Two-electron density-matrix bounds for the fulminate ion (CNO⁻) with C–N–O at 120°, (10e, 9o)

The model geometry is linear, with these bond lengths in Å: C–N 1.19; N–O 1.24. From there the angle C–N–O is set to 120°. H is the Coulomb Hamiltonian of 10 electrons in the 9 natural orbitals of a ¹A′ CASSCF/cc-pVDZ solution, with 6 inner orbitals (5 a′, 1 a″) kept full. This finite model is defined by its integrals in double precision, and its lower bounds say nothing about the continuum.

Orbitals (Cs labels; main atomic weights):
1 (a′): σ(C–N); C 2s 73%, N 2s 13%
2 (a′): σ(C–N); C 2p 46%, N 2s 32%
3 (a′): σ(C–N, N–O); N 2p 45%, O 2p 40%
4 (a′): mixed; N 2p 61%, C 2p 22%
5 (a″): π(C–N); N 2p 51%, C 2p 47%
6 (a′): in-plane π*(C–N); C 2p 67%, N 2p 17%
7 (a″): π*(C–N); C 2p 50%, N 2p 41%
8 (a′): σ*(N–O); N 2p 37%, O 2p 35%
9 (a′): σ*(C–N); C 2p 36%, N 2s 26%, C 2s 19%

The determinant Φ with occupations |222220000⟩ lies at −167.0066 hartree. E is H's lowest singlet eigenvalue, in millihartree (mEh) from there, and −E will be called the correlation energy. How closely does each positivity condition bound E, and what does it forbid?

Energy bounds are rounded outwards (lower ones down, upper ones up). The gaps and percentages that follow come from the printed numbers, and are rounded down where marked ≥.

⟨H⟩ is linear in the one- and two-electron density matrices (the moments), so its minimum under conditions that every state obeys is a lower bound, here certified in interval arithmetic. The minimizing moments are called the optimum. With annihilators a, occupations n = a†a and their total N, ⟨B†B⟩ ≥ 0 for any linear combination B of monomials aa (D), a†a† (Q) or a†a (G). For aaa (T1) or a†aa (T2), the three-electron terms cancel in ⟨B†B + BB†⟩ ≥ 0. The moments are spin-invariant, and obey the sum rules ⟨X(N − 10)⟩ = ⟨XS_z⟩ = 0 for X = 1 or a†a. So the 10 electrons form 15 singlet and 30 triplet pairs, and the 8 holes 10 and 18. The 990 distinct moments fill blocks of these sizes.
operators | A′ | A″
D, Q, spin 0 | 31 | 14
D, Q, spin 1 | 22 | 14
G, spin 0 | 53 | 28
G, spin 1 | 53 | 28
T1, spin 1/2 | 140 | 100
T1, spin 3/2 | 42 | 42
T2, spin 1/2 | 427 | 302
T2, spin 3/2 | 182 | 142

H couples Φ by V = 221 mEh to a function with occupations |222111100⟩ that lies Δ = 1167 above it, so those two alone reach about Δ/2 − √(V² + Δ²/4) = −40. Full CI (2,744 ¹A′ functions) gives a state Ψ with the leading weights |222220000⟩ 0.922, |222111100⟩ 0.017, |222022000⟩ 0.014, |222200200⟩ 0.014, |220220020⟩ 0.0040, |212210101⟩ 0.0036 and occupations 1.992, 1.985, 1.976, 1.942, 1.942, 0.064, 0.062, 0.020, 0.018. Ψ proves E ≤ −148.156 and is numerically exact, so a lower bound's gap to that is its own slack. Among cheaper upper bounds, CISD (133 functions) gives −136.3, CISDT (563 functions) gives −138.6 and CISDTQ (1,429 functions) gives −147.70.

In the ladder, Pauli caps each spin orbital at one electron. An eigenvalue is the least value of a condition's mean square over B with coefficients of norm 1, and the last column has those below −10⁻⁵ of the next two conditions, at each optimum.
conditions | E ≥ | gap | gap over −E | seconds | eigenvalues
D | −7421 | 7272.844 | 4909% | 1.9 | Q −3.7, G −19
D+Pauli | −5388 | 5239.844 | 3537% | 1.4 | Q −1.0, G −6.2
DQ | −1108 | 959.844 | 648% | 1.4 | G −1.9, T1 −0.34
DG | −189.5 | 41.344 | 28% | 2.2 | Q −0.060, T1 −0.055
DQG | −171.0 | 22.844 | 15% | 2.6 | T1 −0.0094, T2 −0.014
DQG+T1 | −157.39 | 9.234 | 6.2% | 4.1 | T2 −0.0035
DQG+T2 | −149.058 | 0.902 | 0.61% | 23 | –
DQG+T1+T2 | −149.058 | 0.902 | 0.61% | 20 | –

D alone lets orbital 3 [σ(C–N, N–O)] hold 3.69 electrons, and Pauli closes 28% of the D gap.

The D+Pauli optimum violates Q, for example on orbitals 3 [σ(C–N, N–O)] and 4 [mixed]. For B = a†₃↑a†₄↓, B†B = (1−n₃↑)(1−n₄↓) = 1 − n₃↑ − n₄↓ + n₃↑n₄↓ has the mean 0.002 in Ψ, but −0.608 in that optimum. In all, Q closes 82% of the D+Pauli gap. Imposing this inequality alone gives E ≥ −5347, or 1.0% of the gain from Q. All of Q on these 2 orbitals gives E ≥ −5330, or 1.4% of that gain.

The DQ optimum violates G, for example on orbitals 5 [π(C–N)] and 7 [π*(C–N)]. Take B₁ = a†₇↓a₅↓ and B₂ = a†₅↑a₇↑.
rounded mean of | Ψ | DQ
B₁†B₁ = n₅↓(1−n₇↓) = n₅↓ − n₅↓n₇↓ | 0.967 | 0.659
B₂†B₂ = (1−n₅↑)n₇↑ = n₇↑ − n₅↑n₇↑ | 0.027 | 0.097
B₁†B₂ = a†₅↓a₇↓a†₅↑a₇↑ = a†₅↑a†₅↓a₇↓a₇↑ | −0.119 | −0.493
In the last column the cross term's size exceeds the Cauchy–Schwarz limit √(0.659×0.097) = 0.253. For B = B₁ + B₂, ⟨B†B⟩ = 0.659 + 0.097 − 2×0.493 = −0.230, against 0.756 in Ψ. In all, G closes 98% of the DQ gap. Imposing this 2×2 block alone gives E ≥ −1105, or 0.3% of the gain from G. All of G on these 2 orbitals gives E ≥ −1104, or 0.4% of that gain.

The DG optimum violates Q, for example on orbitals 4 [mixed] and 6 [in-plane π*(C–N)]. Take B₁ = a†₆↑a†₆↓ and B₂ = a†₄↑a†₄↓.
rounded mean of | Ψ | DG
B₁†B₁ = (1−n₆↑)(1−n₆↓) = 1 − n₆↑ − n₆↓ + n₆↑n₆↓ | 0.955 | 0.949
B₂†B₂ = (1−n₄↑)(1−n₄↓) = 1 − n₄↑ − n₄↓ + n₄↑n₄↓ | 0.017 | 0.011
B₁†B₂ = a₆↓a₆↑a†₄↑a†₄↓ = a†₄↑a†₄↓a₆↓a₆↑ | −0.119 | −0.143
In the last column the cross term's size exceeds the Cauchy–Schwarz limit √(0.949×0.011) = 0.102. For B = B₁ + 5B₂, ⟨B†B⟩ = 0.949 + 25×0.011 − 10×0.143 = −0.206, against 0.190 in Ψ. In all, Q closes 45% of the DG gap. Imposing this 2×2 block alone gives E ≥ −189.3, or 1.1% of the gain from Q. All of Q on these 2 orbitals gives E ≥ −189.2, or 1.6% of that gain.

The DQG optimum violates T1, for example on orbitals 1 [σ(C–N)], 4 [mixed] and 6 [in-plane π*(C–N)]. Take B₁ = a₄↑a₁↓a₁↑ and B₂ = a₆↓a₆↑a₄↑ (braces are anticommutators).
rounded mean of | Ψ | DQG
{B₁†, B₁} = n₁↑n₁↓n₄↑ + (1−n₁↑)(1−n₁↓)(1−n₄↑) = 1 − n₁↑ − n₁↓ − n₄↑ + n₁↑n₁↓ + n₁↑n₄↑ + n₁↓n₄↑ | 0.9661 | 0.9623
{B₂†, B₂} = n₄↑n₆↑n₆↓ + (1−n₄↑)(1−n₆↑)(1−n₆↓) | 0.0050 | 0.0017
{B₁†, B₂} = [n₄↑ + (1−n₄↑)]a†₁↑a†₁↓a₆↓a₆↑ = a†₁↑a†₁↓a₆↓a₆↑ | −0.0410 | −0.0575
In the last column the cross term's size exceeds the Cauchy–Schwarz limit √(0.9623×0.0017) = 0.0404. For B = B₁ + 12B₂, ⟨B†B + BB†⟩ = 0.9623 + 144×0.0017 − 24×0.0575 = −0.1729, against 0.7021 in Ψ. In all, T1 closes 60% of the DQG gap. Imposing this 2×2 block alone gains next to nothing. All of T1 on these 3 orbitals gains next to nothing.

The DQG optimum violates T2, for example on orbitals 4 [mixed], 5 [π(C–N)] and 7 [π*(C–N)]. Take B₁ = a†₄↓a₅↑a₄↑ and B₂ = a†₇↓a₇↑a₅↑.
rounded mean of | Ψ | DQG
{B₁†, B₁} = n₄↑(1−n₄↓)n₅↑ + (1−n₄↑)n₄↓(1−n₅↑) = n₄↓ − n₄↑n₄↓ + n₄↑n₅↑ − n₄↓n₅↑ | 0.0074 | 0.0036
{B₂†, B₂} = n₅↑n₇↑(1−n₇↓) + (1−n₅↑)(1−n₇↑)n₇↓ | 0.0034 | 0.0030
{B₁†, B₂} = −[n₅↑ + (1−n₅↑)]a†₄↑a†₇↓a₇↑a₄↓ = −a†₄↑a†₇↓a₇↑a₄↓ | −0.0027 | −0.0049
In the last column the cross term's size exceeds the Cauchy–Schwarz limit √(0.0036×0.0030) = 0.0033. For B = B₁ + B₂, ⟨B†B + BB†⟩ = 0.0036 + 0.0030 − 2×0.0049 = −0.0032, against 0.0054 in Ψ. In all, T2 closes 96% of the DQG gap. Imposing this 2×2 block alone gains next to nothing. All of T2 on these 3 orbitals gains next to nothing.

The DQG+T1 optimum violates T2, for example on orbitals 1 [σ(C–N)], 4 [mixed], 5 [π(C–N)], 6 [in-plane π*(C–N)] and 7 [π*(C–N)]. Take B₁ = a†₁↓a₇↑a₆↑, B₂ = a†₅↓a₄↑a₁↑, B₃ = a†₄↓a₅↑a₁↑ and B₄ = a†₁↓a₅↑a₄↑, with {B₁†, B₂} = {B₁†, B₃} = 0.
rounded mean of | Ψ | DQG+T1
{B₁†, B₁} = (1−n₁↓)n₆↑n₇↑ + n₁↓(1−n₆↑)(1−n₇↑) = n₁↓ − n₁↓n₆↑ − n₁↓n₇↑ + n₆↑n₇↑ | 0.94028 | 0.93643
{B₂†, B₂} = n₁↑n₄↑(1−n₅↓) + (1−n₁↑)(1−n₄↑)n₅↓ | 0.02032 | 0.02230
{B₃†, B₃} = n₁↑(1−n₄↓)n₅↑ + (1−n₁↑)n₄↓(1−n₅↑) | 0.02047 | 0.02191
{B₄†, B₄} = (1−n₁↓)n₄↑n₅↑ + n₁↓(1−n₄↑)(1−n₅↑) | 0.00675 | 0.00541
{B₁†, B₄} = [(1−n₁↓) + n₁↓]a†₆↑a†₇↑a₅↑a₄↑ = a†₆↑a†₇↑a₅↑a₄↑ | 0.04442 | 0.04790
{B₂†, B₃} = −[n₁↑ + (1−n₁↑)]a†₄↑a†₄↓a₅↓a₅↑ = −a†₄↑a†₄↓a₅↓a₅↑ | −0.00488 | −0.00508
{B₂†, B₄} = [n₄↑ + (1−n₄↑)]a†₁↑a†₁↓a₅↓a₅↑ = a†₁↑a†₁↓a₅↓a₅↑ | 0.00383 | 0.00515
{B₃†, B₄} = −[n₅↑ + (1−n₅↑)]a†₁↑a†₁↓a₄↓a₄↑ = −a†₁↑a†₁↓a₄↓a₄↑ | −0.00567 | −0.00774
For B = B₁ + 3B₂ − 5B₃ − 17B₄, the last column gives ⟨B†B + BB†⟩ = 0.93643 + 9×0.02230 + 25×0.02191 + 289×0.00541 − 34×0.04790 + 30×0.00508 − 102×0.00515 − 170×0.00774 = −0.06893, against 0.86722 in Ψ. In all, T2 closes 90% of the DQG+T1 gap. Imposing this 4×4 block alone gains next to nothing. All of T2 on these 5 orbitals gives E ≥ −157.32, or 0.8% of the gain from T2.

The optima's moments, here and above, are uncertified. In this selection, n with no arrow counts both spins, and S is an orbital's spin.
rounded mean of | Ψ | DQG+T1+T2 | DQG+T1 | DQG | DQ
n₁ | 1.992 | 1.992 | 1.989 | 1.986 | 1.558
n₂ | 1.985 | 1.985 | 1.982 | 1.977 | 1.618
n₃ | 1.976 | 1.976 | 1.973 | 1.972 | 1.648
n₄ | 1.942 | 1.941 | 1.936 | 1.931 | 1.546
n₅ | 1.942 | 1.941 | 1.936 | 1.931 | 1.604
n₆ | 0.064 | 0.065 | 0.074 | 0.081 | 0.661
n₇ | 0.062 | 0.063 | 0.069 | 0.076 | 0.480
n₈ | 0.020 | 0.020 | 0.021 | 0.025 | 0.496
n₉ | 0.018 | 0.018 | 0.020 | 0.021 | 0.388
a†₇↑a†₇↓a₅↓a₅↑ | −0.119 | −0.120 | −0.122 | −0.123 | −0.493
a†₆↑a†₆↓a₄↓a₄↑ | −0.119 | −0.120 | −0.126 | −0.135 | −0.370
a†₈↑a†₈↓a₃↓a₃↑ | −0.066 | −0.066 | −0.067 | −0.076 | −0.101
S₅·S₇ | −0.015 | −0.014 | −0.016 | −0.015 | 0.073
S₄·S₆ | −0.013 | −0.013 | −0.014 | −0.012 | 0.067

So −149.058 ≤ E ≤ −148.156. CISD provably holds at least 136.3/171.0 ≥ 79.7% of the correlation energy by DQG, and 136.3/149.058 ≥ 91.4% by DQG+T1+T2.